From density inequalities to an energy bound: Th⁴⁴⁺

Th⁴⁴⁺ (palladium-like thorium) has 46 electrons and a fixed nucleus, with H = Σᵢ(−½∇ᵢ² − 90/rᵢ) + W (continuum, nonrelativistic, atomic units), where W sums 1/rᵢⱼ over 1035 pairs. A state with density ρ has kinetic energy T ≥ K∫ρ^(5/3) with K = 2.235 (Lieb–Thirring, with Frank, Hundertmark, Jex and Nam's constant), and ⟨W⟩ ≥ D(ρ) − C∫ρ^(4/3) with C = 1.68 (Lieb–Oxford), where D is the Hartree energy. Use them to bound Th⁴⁴⁺'s lowest energy E.

Bounds are rounded outwards (lower ones down, upper ones up). Gaps and percentages come from the printed numbers.

The Hartree–Fock determinant [Kr] 4d¹⁰ ¹S gives E ≤ −23142. It has T = 23143 against K∫ρ^(5/3) = 17142, and a repulsion 338 below its Hartree energy against the allowance C∫ρ^(4/3) = 734 (ρ spherically averaged). So Lieb–Thirring gives away 6001, or 26% of T, and Lieb–Oxford 396.

Without W, Lieb–Thirring gives E ≥ −1.471 × 90² × 46^(1/3) ≥ −42693, where the exact shells give −90²(2/2 + 8/8 + 18/18 + 18/32) ≥ −28857. To keep W, use D(ρ) ≥ ∫Vρ − D(σ), which drops D(ρ − σ) ≥ 0. Here σ is a sum of Gaussians of charges q and radii a, with the potential V = Σq erf(r/a)/r. Then E ≥ 46μ − D(σ) + ∫min[Kρ^(5/3) − Cρ^(4/3) − (90/r − V + μ)ρ], minimized over ρ at each point. With (q, a) = (0.59, 0.0043), (3.6, 0.02), (12.6, 0.063), (29.2, 0.17) and μ = −100, E ≥ −35459. That is still 6602 below the bare shells.

Instead, apply Lieb–Thirring only to a share ε of T, just to tame the concave term, and keep the rest exact. As f(ρ) = εKρ^(5/3) − Cρ^(4/3) ≥ −C²ρ/(4εK), that costs about εT + 46C²/(4εK) = 23143ε + 14.5/ε, which suggests ε ≈ 0.025. The full bound is best at ε = 0.025, which leaves 46 electrons in h = −0.4875∇² − 90/r + V − C²/(0.1K), a shift of about 12.6. Then (q, a) = (1.2, 0.0095), (4.9, 0.037), (15.5, 0.099), (24.4, 0.27) gives D(σ) ≤ 5464.06 (the unrounded sum of self-energies near 60.5, 259, 968, 880 and cross terms near 174, 211, 122, 811, 495, 1484) and, per electron, the lower bounds 1s² −3669.92, 2s² −697.87, 2p⁶ −676.38, 3s² −234.36, 3p⁶ −224.28, 3d¹⁰ −205.60, 4s² −111.10, 4p⁶ −106.55, 4d¹⁰ −98.34, so E ≥ −18509.16 − 5464.06 ≥ −23974.

A better line under f is a tangent to its convex envelope g, taken at the local value of σ: f(ρ) ≥ g(σ) + g′(σ)(ρ − σ). For ε = 0.034, g = f above ρ = (C/(2εK))³ = 1351, where the determinant has about 12 electrons. Now h = −0.483∇² − 90/r + V + g′(σ), with (q, a) = (0.14, 0.0048), (1.2, 0.011), (4.9, 0.038), (15.6, 0.099), (24.3, 0.27). The tables give its terms at a few radii (adding V's parts as rounded), and then its filled levels beside the unscreened ones.

r | σ | V | g′(σ)
0.01 | 91900 | 14 + 96 + 142 + 177 + 102 = 531 | 157
0.02 | 21100 | 7 + 59 + 133 + 175 + 101 = 475 | 34.8
0.05 | 5290 | 3 + 24 + 92 + 164 + 100 = 383 | −0.579
0.1 | 1250 | 1 + 12 + 49 + 132 + 97 = 291 | −9.29
0.2 | 177 | 0.7 + 6.0 + 24.5 + 77.7 + 85.7 = 194.6 | −9.29
0.5 | 7.19 | 0.3 + 2.4 + 9.8 + 31.2 + 48.2 = 91.9 | −9.29
1 | under 0.001 | 0.1 + 1.2 + 4.9 + 15.6 + 24.3 = 46.1 | −9.29

subshell | electrons | −90²/(1.932n²) | determinant's orbital energy | level ≥
1s | 2 | −4193 | −3623 | −3574.14
2s | 2 | −1048 | −691 | −685.91
2p | 6 | −1048 | −669 | −667.05
3s | 2 | −466 | −227 | −229.65
3p | 6 | −466 | −217 | −220.43
3d | 10 | −466 | −198 | −203.06
4s | 2 | −262 | −102 | −107.45
4p | 6 | −262 | −97.1 | −103.18
4d | 10 | −262 | −88.4 | −95.32

With D(σ) ≤ 5529.27 (the unrounded sum of self-energies near 1.63, 52.2, 252, 981, 872 and cross terms near 15.8, 20.2, 24.9, 14.2, 168, 212, 122, 813, 493, 1487) and ∫[σg′(σ) − g(σ)] ≤ 194.00, E ≥ −18122.06 − 5529.27 − 194.00 ≥ −23846. Other shares, with σ refitted, give:

ε | constant shift: E ≥ | tangent: E ≥ | gain
0.009 | −24629 | −24626 | 3
0.02 | −23999 | −23944 | 55
0.07 | −24732 | −23994 | 738
0.1 | −25487 | −24180 | 1307

Evaluating each step in the determinant splits the gap (uncertified):

step | constant, ε = 0.025 | tangent, ε = 0.034
Lieb–Oxford | 396 | 396
Lieb–Thirring on εT | 150 | 204
replacing f by a line | 275 | 96
D(ρ − σ) | 1 | 1
the rest (orbital relaxation, mesh and rounding) | 10 | 7

The pointwise, constant and tangent bounds miss the determinant by 53%, 3.6% and 3.0% of its energy. In the last, Lieb–Oxford causes 56% of the gap. The bound −23846 closes 88% of the bare shells' gap. Onsager's smearing, which needs no share of T, gives the best bound, E ≥ −23462. The pointwise, constant and tangent bounds took 0.4, 0.8 and 6 seconds, but the constant one started from the σ of Onsager's bound, which took 4.